The 2pσ level of NeN¹⁶⁺ at R = 0.2 bohr

An electron in ℝ³ has H = −½Δ − 10/r_A − 7/r_B in atomic units, with A and B fixed 0.2 apart. In ξ = (r_A+r_B)/0.2 and η = (r_B−r_A)/0.2, 2pσ has axial angular momentum m = 0, no node in ξ and one node in η. We enclose the 2pσ eigenvalue E.

Bounds are rounded outwards (lower ones down, upper ones up). Gaps and percentages come from the printed numbers, unless stated otherwise.

At R = 0 the level is the 2p state of charge 17, at −289/8. 1sσ and 2pσ never cross, so at large R they end at −50 (n = 1 on A) and −49/2 (n = 1 on B), 2pσ with parabolic numbers n₁ = 0, n₂ = 0.

With E = −50p², 2r_Ar_B(H−E) splits into
X = −∂(ξ²−1)∂ + p²(ξ²−1) − 3.4ξ on ξ > 1 and Y = −∂(1−η²)∂ + p²(1−η²) − 0.6η on |η| < 1.
Let α be X's lowest eigenvalue, and β Y's second. Both grow with p, and they cancel at the p of 2pσ. So any p and λ with α ≥ λ ≥ −β prove E ≥ −50p², and the reverse inequalities prove the reverse.

For a lower bound take p = 0.96 and λ = −2.4, and put ν = 3.4/2p = 85/48 and x = 1.92(ξ−1). Expand in Laguerre functions, f = e^(−x/2) Σ cₖLₖ(x). X is the diagonal 3.84(k+1/2) − ν(ν−1) − 3.4, plus D†D with D = x d/dx + x/2 − 37/48. D†D is a sum of squares that link neighbouring k. Dropping the squares that reach k ≥ 2 can only lower X + 2.4. It leaves a diagonal tail ≥ 7.23 and this form, exact in the proof and rounded here:
−0.4450c₀² + 3.395c₁² + (0.7708c₀ + c₁)².
Gaussian elimination, here and below on the exact form, gives the pivots 0.149 (c₀), 0.412 (c₁). Each negative one counts an eigenvalue under λ, and with no negative pivot, α ≥ −2.4.

On series Σ (2l+1)uₗPₗ(η) of Legendre polynomials, Y − 2.4 has the form Σ [(2l+1)(l²+l−3)uₗ² + 0.6(l+1)(uₗ−uₗ₊₁)² + 0.9216(l+1)(l+2)(uₗ−uₗ₊₂)²/(2l+3)]. Dropping the squares that reach l ≥ 5 leaves a tail ≥ 27 and this symmetric 5×5 band matrix:
l | diagonal | to l+1 | to l+2 | pivot
0 | −1.786 | −0.6 | −0.6144 | −1.79
1 | −0.09408 | −1.2 | −1.106 | 0.108
2 | 20.19 | −1.8 | −1.580 | 11.2
3 | 68.31 | −2.4 | – | 44.1
4 | 157.0 | – | – | 156
With one negative pivot, β ≥ 2.4 and E ≥ −50(0.96)² ≥ −46.08.

For an upper bound keep every square, but set the coefficients with k ≥ 2 or l ≥ 5 to zero, which can only raise α and β. At p = 0.95, λ = −2.42 and ν = 34/19, X + 2.42 gives
−0.4927c₀² + 3.307c₁² + (0.7895c₀ + c₁)² + (−0.2105c₁)²,
which is about −0.28 at (c₀, c₁) = (5, −1), so α < −2.42. Y − 2.42 gives Σ [(2l+1)(l²+l−3.02)uₗ² + 0.6(l+1)(uₗ−uₗ₊₁)² + 0.9025(l+1)(l+2)(uₗ−uₗ₊₂)²/(2l+3)]:
l | diagonal | to l+1 | to l+2 | pivot
0 | −1.818 | −0.6 | −0.6017 | −1.82
1 | −0.177 | −1.2 | −1.083 | 0.0210
2 | 20.05 | −1.8 | −1.547 | −27.5
3 | 70.15 | −2.4 | – | 118
4 | 162.2 | – | – | 162
With 2 negative pivots, β < 2.42 and E < −45.12.

Keeping N Laguerre and L Legendre terms, and tuning p, gives these bounds on E. The spreads are the distances between the two bounds on α, and on β, at the true p.
N | L | α spread | β spread | lower | upper | gap/(−E) | time
0 | 0 | – | – | −77.8 | none | – | 6 ms
2 | 3 | 0.001 | 0.3 | −53.2 | −45.4 | 17% | 7 ms
2 | 5 | 0.001 | 0.0002 | −45.631 | −45.601 | 0.066% | 7 ms
3 | 7 | 6×10⁻⁵ | 1×10⁻⁸ | −45.6105 | −45.6093 | 0.0026% | 8 ms
4 | 7 | 5×10⁻⁶ | 1×10⁻⁸ | −45.609834 | −45.609739 | 0.00021% | 7 ms
5 | 7 | 7×10⁻⁷ | 1×10⁻⁸ | −45.609783 | −45.609770 | 2.9×10⁻⁵% | 8 ms
6 | 7 | 1×10⁻⁷ | 1×10⁻⁸ | −45.6097770 | −45.6097748 | 4.8×10⁻⁶% | 7 ms
The first row, with no squares, solves 2p + 1.7/p − 2.89/p² = 2. With long cuts but one whole group of squares omitted, the bound is −58.8 without 0.6(1−η) (29% too low), −54.2 without p²(1−η²) (19% too low) and −52.2 without D†D (14% too low).

Uncertified, the eigenfunctions of X and Y for 2pσ have ⟨ξ⟩ = 1.734, ⟨ξ²⟩ = 3.479, ⟨η⟩ = −0.157 and ⟨η²⟩ = 0.595. So ⟨1/r_A⟩ = 10(1.734 − 0.157)/(3.479 − 0.595) = 5.47, ⟨1/r_B⟩ = 10(1.734 + 0.157)/(3.479 − 0.595) = 6.56. Their unrounded values give ⟨−½Δ⟩ = 54.9 and, by the virial theorem, dE/dR = −47.

Changing the number of η nodes from 1, cuts that reach a gap of 0.01% before rounding give:
level | ξ, η nodes | p | N | L | E
1sσ | 0, 0 | 1.3 | 3 | 5 | [−88.032, −88.027]
2pσ | 0, 1 | 0.96 | 3 | 5 | [−45.614, −45.609]
3dσ | 0, 2 | 0.58 | 3 | 5 | [−16.712, −16.710]
4fσ | 0, 3 | 0.43 | 4 | 6 | [−9.1137, −9.1135]
5gσ | 0, 4 | 0.34 | 5 | 7 | [−5.7989, −5.7988]